A two-dimensional exciton moving across a magnetic field

An electron and a hole with mass ratio m_h/m_e = 7 have pseudomomentum K = 1.5 across a field B = 0.5, which puts their guiding centres K/B = 3 apart. In units with reduced mass and Coulomb coupling 1, their relative motion has H = ½(p + A)² + (7/512)(x − 3)² + (7/512)y² − 1/r, with A = (−0.1875y, 0.1875x). Enclose E, the lowest level, in the 2D continuum.

Bounds, including intermediate ones, are rounded outwards (lower ones down, upper ones up). Gaps and percentages come from the printed numbers.

Expanded, H = H₀ − 1/r with H₀ = ½p² + 0.03125r² − (21/256)x + 0.1875L_z + 63/512. Its normal modes have Ω⁴ − (25/128)Ω² + 7.477e-4 = 0, or Ω = 0.0625 and 0.4375. So its spectrum starts at E₀ = 0.25.

By the diamagnetic inequality, 0.499(p + A)² − 1/r ≥ −2/0.998. The rest of H is at least 0.007, so E ≥ −1.998. Giving 0.19p² to the attraction puts its level n = 1/2 at −2/0.38. Then H₀ − 0.19p² has Ω⁴ − 0.147813Ω² + 1.29150e-5 = 0, or Ω = 0.009350 and 0.3844; and a classical minimum of −0.4574, so it's at least −0.261. Together, E ≥ −5.525. From above, the trial function e^(−λr) with n, m = 1/2, 0 has ⟨H⟩ = 0.5λ² − 2λ + 63/512 + (3/64)/λ², and λ = 2 gives E ≤ −1.865.

To prove E ≥ ε, show that H − ε has no negative eigenvalue. For a share t of the kinetic energy, write H − ε = [t(p² + λ²)/2 − 1/r] + W. The bracket is diagonal in the Sturmians, which are Coulomb functions with the common exponent λ and ⟨1/r⟩ = 1. Its entries are tλn − 1, with n = radial nodes + |m| + ½, so only the first few are negative. If W ≥ 0, then W ≥ WP(PWP)⁻¹PW for any projector P (Aronszajn), and with P on a few Sturmians that leaves a finite matrix. For one function φ, with w = ⟨s, Wφ⟩ on each Sturmian s, the determinant changes sign, so that one negative eigenvalue is lifted, if ⟨φ, Wφ⟩ + Σw²/(tλn − 1) < 0. Sturmians left out of a table have w = 0.

Take t = 0.41, λ = 2.2 and ε = −1.927. Then H₀ − 0.205p² has Ω⁴ − 0.1440625Ω² + 2.954102e-6 = 0, or Ω = 0.004528644 and 0.3795286; and a classical minimum of −1.031916, so it's at least −0.83989. That is at least ε + tλ²/2 = −0.9348, so W ≥ 0. For the single Sturmian φ with n, m = 1/2, 0, which L_z annihilates,
  Wφ = [0.649/r − 0.369953125 + 0.03125r² − (21/256)x]φ.
The table has each operator's element between s and φ at λ = 1. By scaling, w is their sum with the weights −0.369953125/2.2 ≈ −0.16816, 0.03125/2.2³ ≈ 0.0029348 and −0.08203125/2.2² ≈ −0.016949, plus 0.649 for s = φ.
s (n, m) | overlap | r² | x | w | tλn − 1 | w²/(tλn − 1)
1/2, 0 | 1/2 | 3/4 | 0 | 0.5671 | −0.549 | −0.5858
3/2, 0 | −1/2 | −9/4 | 0 | 0.07748 | 0.353 | 0.01701
3/2, 1 | 0 | 0 | 3√2/8 | −0.008989 | 0.353 | 2.3e-4
3/2, −1 | 0 | 0 | 3√2/8 | −0.008989 | 0.353 | 2.3e-4
5/2, 0 | 0 | 9/4 | 0 | 0.006603 | 1.255 | 3.5e-5
5/2, 1 | 0 | 0 | −√6/8 | 0.005190 | 1.255 | 2.1e-5
5/2, −1 | 0 | 0 | −√6/8 | 0.005190 | 1.255 | 2.1e-5
7/2, 0 | 0 | −3/4 | 0 | −0.002201 | 2.157 | 2.2e-6
The last column and ⟨φ, Wφ⟩ = 0.5671 add up to −0.0012 < 0. That lifts the bracket's only negative entry, so E ≥ −1.927.

A mixture φ = Σ c·s does better, at t = 0.4, λ = 2.5 and ε = −1.88. Then H₀ − 0.2p² has Ω⁴ − (93/640)Ω² + 5.4932e-6 = 0, or Ω = 0.0061492 and 0.38115; and a classical minimum of −189/256, so it's at least −0.54464. That covers ε + tλ²/2 = −0.63. With ⟨X⟩ for ⟨s, Xφ⟩ at λ = 2.5,
  w = ⟨s, Wφ⟩ = 1.5·n·c − 1.121953125⟨1⟩ + 0.03125⟨r²⟩ − 0.08203125⟨x⟩, as L_z annihilates φ.
s (n, m) | c | ⟨1⟩ | ⟨r²⟩ | ⟨x⟩ | w | tλn − 1 | w²/(tλn − 1)
1/2, 0 | 10 | 2.200 | 0.6240 | 0 | 5.051 | −0.5 | −51.03
3/2, 0 | −1 | −2.600 | −2.064 | 0 | 0.6026 | 0.5 | 0.7263
3/2, 1 | 0 | 0 | 0 | 1.103 | −0.09048 | 0.5 | 0.016
3/2, −1 | 0 | 0 | 0 | 1.103 | −0.09048 | 0.5 | 0.016
5/2, 0 | 0 | 0.4000 | 2.448 | 0 | −0.3723 | 1.5 | 0.092
5/2, 1 | 0 | 0 | 0 | −0.8328 | 0.06832 | 1.5 | 0.0031
5/2, −1 | 0 | 0 | 0 | −0.8328 | 0.06832 | 1.5 | 0.0031
7/2, 0 | 0 | 0 | −1.200 | 0 | −0.03750 | 2.5 | 5.6e-4
7/2, 1 | 0 | 0 | 0 | 0.1386 | −0.01137 | 2.5 | 5.2e-5
7/2, −1 | 0 | 0 | 0 | 0.1386 | −0.01137 | 2.5 | 5.2e-5
9/2, 0 | 0 | 0 | 0.1920 | 0 | 0.006000 | 3.5 | 1.0e-5
Here Σ cw = 49.91 and the last column sums to −50.17. Their total is negative, so E ≥ −1.88.

Now P takes all Sturmians with n ≤ N. The upper bound is Rayleigh–Ritz's in the same shells, with its own λ, and both are checked in interval arithmetic.
N | functions | λ | t | lower | upper | gap/binding | seconds, given λ
1/2 | 1 | 2 | 0.41 | −1.8709 | −1.86523 | 0.0027 | 0.01
3/2 | 4 | 1.8 | 0.41 | −1.86608 | −1.865855 | 1.1e-4 | 0.01
5/2 | 9 | 2 | 0.41 | −1.8659121 | −1.8659001 | 5.7e-6 | 0.01
9/2 | 25 | 2 | 0.41 | −1.8659037556 | −1.8659037458 | 4.6e-9 | 0.02
The binding energy obeys 2.1159037458 ≤ E₀ − E ≤ 2.1159037556, and relative gaps use its lower end. The earlier lower bounds fall short of the best upper one by 6.2% (diamagnetic inequality), 173% (shared kinetic energy), 2.9% (one-function projection) and 0.67% (mixture).

Perturbation theory from −2 adds 69/512 at first order, and −1.516e-4 (|m| = 0) and −5.520e-4 (|m| = 1) at second order. Its total, −1.8659380, is below the best lower bound by 0.0016% of the binding energy.

The best Ritz function's moments (uncertified), with the first trial's in brackets, are ⟨1/r⟩ ≈ 4.02 (4.00), ⟨x²⟩ ≈ 0.184 (0.188), ⟨y²⟩ ≈ 0.183 (0.188), ⟨x⟩ ≈ 0.0128 (0) and ⟨L_z⟩ ≈ −4.29e-5 (0). The weights of abs(m) = 0 and 1 are 0.99976 and 2.4e-4.

Varying K/B, which leaves E₀ the same:
K/B | binding at least | at most
0.3 | 2.2372 | 2.2373
1.8 | 2.1943 | 2.1944
3 | 2.1159 | 2.1160
3.9 | 2.0313 | 2.0314

The lowest level of H + gx is concave in g, and its slope is the mean ⟨x⟩. So the chords between lower bounds at ±g and E ≤ −1.8659037458 enclose that mean.
g | lower at g | lower at −g | mean ≥ | ≤
0.02 | −1.8656786281 | −1.8661918080 | 0.0112 | 0.0145
0.002 | −1.8658784158 | −1.8659297246 | 0.01266 | 0.01299
0.0002 | −1.8659011933 | −1.8659063242 | 0.01276 | 0.01290
The exciton's velocity is dE/dK = 7/128·(3 − ⟨x⟩), so 0.1633570 ≤ dE/dK ≤ 0.1633647, against 21/128 without the field.